Sharing out the kinetic energy in Be₂LiH₃¹³⁺ as a piece of the face-centred cubic lattice

Nuclei 1–6, of charges 4, 3, 1, 1, 1, 4, are fixed at (0,0,0), (0,1,1), (1,0,1), (1,1,2), (1,2,1) and (2,2,2), in units of 0.6/√2. An electron in ℝ³, at distances r₁, …, r₆ from them, has H = −½Δ − 4/r₁ − 3/r₂ − 1/r₃ − 1/r₄ − 1/r₅ − 4/r₆ in atomic units. How well do fragments of fewer than 6 nuclei bound its ground energy E from below?

Bounds are rounded outwards (lower ones down, upper ones up). Gaps, and the percentages of them closed, come from the printed bounds.

The point group is C₁, and no two sites are equivalent. The distances are
site | to 1 | to 2 | to 3 | to 4 | to 5 | to 6
1 | 0 | 0.6 | 0.6 | 1.04 | 1.04 | 1.47
2 | 0.6 | 0 | 0.6 | 0.6 | 0.6 | 1.04
3 | 0.6 | 0.6 | 0 | 0.6 | 0.849 | 1.04
4 | 1.04 | 0.6 | 0.6 | 0 | 0.6 | 0.6
5 | 1.04 | 0.6 | 0.849 | 0.6 | 0 | 0.6
6 | 1.47 | 1.04 | 1.04 | 0.6 | 0.6 | 0

If H is an average of Hamiltonians with charges on fewer sites, E is at least the average of their ground energies, since H's ground state is a trial state for each of these fragments. Single atoms do best with charge 14 each and the weights 2/7, 3/14, 1/14, 1/14, 1/14 and 2/7, which gives E ≥ −98. For more sites, a search with linear programs picks weights, and charges in steps of 1. Beyond pairs it skips some sets of sites, favouring the most spread out. Pairs are certified in spheroidal coordinates, larger fragments by Birman–Schwinger.

With nearest-neighbour pairs:
−½Δ − 8/r₁ − 8/r₂ (sites 0.6 apart) ≥ −47.13, weight 3/8
−½Δ − 8/r₁ − 8/r₃ (sites 0.6 apart) ≥ −47.13, weight 1/8
−½Δ − 4/r₄ − 8/r₆ (sites 0.6 apart) ≥ −38.77, weight 1/4
−½Δ − 4/r₅ − 8/r₆ (sites 0.6 apart) ≥ −38.77, weight 1/4
The charges add up: (3/8)(8) + (1/8)(8) = 4 on {1}; (3/8)(8) = 3 on {2}; (1/8)(8) = 1 on {3}; (1/4)(4) = 1 on {4}; (1/4)(4) = 1 on {5}; (1/4)(8) + (1/4)(8) = 4 on {6}. So E ≥ −(3/8)(47.13) − (1/8)(47.13) − (1/4)(38.77) − (1/4)(38.77) ≥ −42.95.

With all pairs:
−½Δ − 7/r₁ − 7/r₄ (sites 1.04 apart) ≥ −31.46, weight 1/7
−½Δ − 7/r₁ − 7/r₅ (sites 1.04 apart) ≥ −31.46, weight 1/7
−½Δ − 7/r₁ − 7/r₆ (sites 1.47 apart) ≥ −29.29, weight 2/7
−½Δ − 7/r₂ − 7/r₃ (sites 0.6 apart) ≥ −38.18, weight 1/7
−½Δ − 7/r₂ − 7/r₆ (sites 1.04 apart) ≥ −31.46, weight 2/7
The charges add up: (1/7)(7) + (1/7)(7) + (2/7)(7) = 4 on {1}; (1/7)(7) + (2/7)(7) = 3 on {2}; (1/7)(7) = 1 on {3}; (1/7)(7) = 1 on {4}; (1/7)(7) = 1 on {5}; (2/7)(7) + (2/7)(7) = 4 on {6}. So E ≥ −(1/7)(31.46) − (1/7)(31.46) − (2/7)(29.29) − (1/7)(38.18) − (2/7)(31.46) ≥ −31.80.

With triples:
−½Δ − 5/r₁ − 4/r₂ − 5/r₄ (sites 0.6, 1.04, 0.6 apart) ≥ −26.74, weight 2/65
−½Δ − 4/r₁ − 4/r₂ − 5/r₆ (sites 0.6, 1.47, 1.04 apart) ≥ −20.56, weight 109/195
−½Δ − 5/r₁ − 5/r₂ − 6/r₆ ≥ −27.96, weight 23/975
−½Δ − 5/r₁ − 5/r₃ − 6/r₅ (sites 0.6, 1.04, 0.849 apart) ≥ −30.10, weight 1/39
−½Δ − 4/r₁ − 4/r₃ − 5/r₆ (sites 0.6, 1.47, 1.04 apart) ≥ −20.56, weight 17/195
−½Δ − 6/r₁ − 5/r₄ − 5/r₅ (sites 1.04, 1.04, 0.6 apart) ≥ −28.96, weight 11/65
−½Δ − 5/r₂ − 5/r₃ − 6/r₆ (sites 0.6, 1.04, 1.04 apart) ≥ −28.96, weight 34/325
The charges add up: (2/65)(5) + (109/195)(4) + (23/975)(5) + (1/39)(5) + (17/195)(4) + (11/65)(6) = 4 on {1}; (2/65)(4) + (109/195)(4) + (23/975)(5) + (34/325)(5) = 3 on {2}; (1/39)(5) + (17/195)(4) + (34/325)(5) = 1 on {3}; (2/65)(5) + (11/65)(5) = 1 on {4}; (1/39)(6) + (11/65)(5) = 1 on {5}; (109/195)(5) + (23/975)(6) + (17/195)(5) + (34/325)(6) = 4 on {6}. So E ≥ −(2/65)(26.74) − (109/195)(20.56) − (23/975)(27.96) − (1/39)(30.10) − (17/195)(20.56) − (11/65)(28.96) − (34/325)(28.96) ≥ −23.47.

With quadruples:
−½Δ − 4/r₁ − 3/r₂ − 3/r₃ − 5/r₆ (sites 0.6, 0.6, 1.47, 0.6, 1.04, 1.04 apart) ≥ −23.67, weight 1/3
−½Δ − 4/r₁ − 3/r₂ − 3/r₄ − 3/r₆ (sites 0.6, 1.04, 1.47, 0.6, 1.04, 0.6 apart) ≥ −20.24, weight 1/3
−½Δ − 4/r₁ − 3/r₂ − 3/r₅ − 4/r₆ (sites 0.6, 1.04, 1.47, 0.6, 1.04, 0.6 apart) ≥ −21.55, weight 1/3
The charges add up: (1/3)(4) + (1/3)(4) + (1/3)(4) = 4 on {1}; (1/3)(3) + (1/3)(3) + (1/3)(3) = 3 on {2}; (1/3)(3) = 1 on {3}; (1/3)(3) = 1 on {4}; (1/3)(3) = 1 on {5}; (1/3)(5) + (1/3)(3) + (1/3)(4) = 4 on {6}. So E ≥ −(1/3)(23.67) − (1/3)(20.24) − (1/3)(21.55) ≥ −21.82.

All 6 nuclei together, with 8 Sturmian shells each, give −21.33 ≤ E ≤ −21.05 in 2.1 s. Gaps are measured from −21.05.
fragments | site sets tried | lower | gap/(−E) | previous gap closed | added time
atoms | 6 | −98 | 366% | – | –
nearest-neighbour pairs | 9 | −42.95 | 104% | 72% | 0.5 s
all pairs | 15 | −31.80 | 51% | 51% | 0.4 s
triples | 8 | −23.47 | 11% | 77% | 18 s
quadruples | 6 | −21.82 | 3.7% | 68% | 24 s

By weight, the chosen pairs are 1.10 apart, against 0.792 over all 15 pairs. Searching again without one pair takes −31.80 to −37.85 for {1,6}, −33.10 for {2,6}, −32.45 for {1,4}, −32.08 for {1,5} and −32.08 for {2,3}. The pair bound lets each fragment choose its own state, with these uncertified moments:
state | ⟨−½Δ⟩ | ⟨1/r⟩ at 1 | ⟨1/r⟩ at 2 | ⟨1/r⟩ at 3 | ⟨1/r⟩ at 4 | ⟨1/r⟩ at 5 | ⟨1/r⟩ at 6
{1,4}, charges 7, 7 | 23.5 | 3.92 | – | – | 3.92 | – | –
{1,5}, charges 7, 7 | 23.5 | 3.92 | – | – | – | 3.92 | –
{1,6}, charges 7, 7 | 24.4 | 3.83 | – | – | – | – | 3.83
{2,3}, charges 7, 7 | 21.4 | – | 4.25 | 4.25 | – | – | –
{2,6}, charges 7, 7 | 23.5 | – | 3.92 | – | – | – | 3.92
all 6 | 6.8 | 2.70 | 2.74 | 1.90 | 1.52 | 1.48 | 1.03
On average they pay 23.5 of kinetic energy for 55.3 of attraction, where the real state pays 6.8 for 27.9.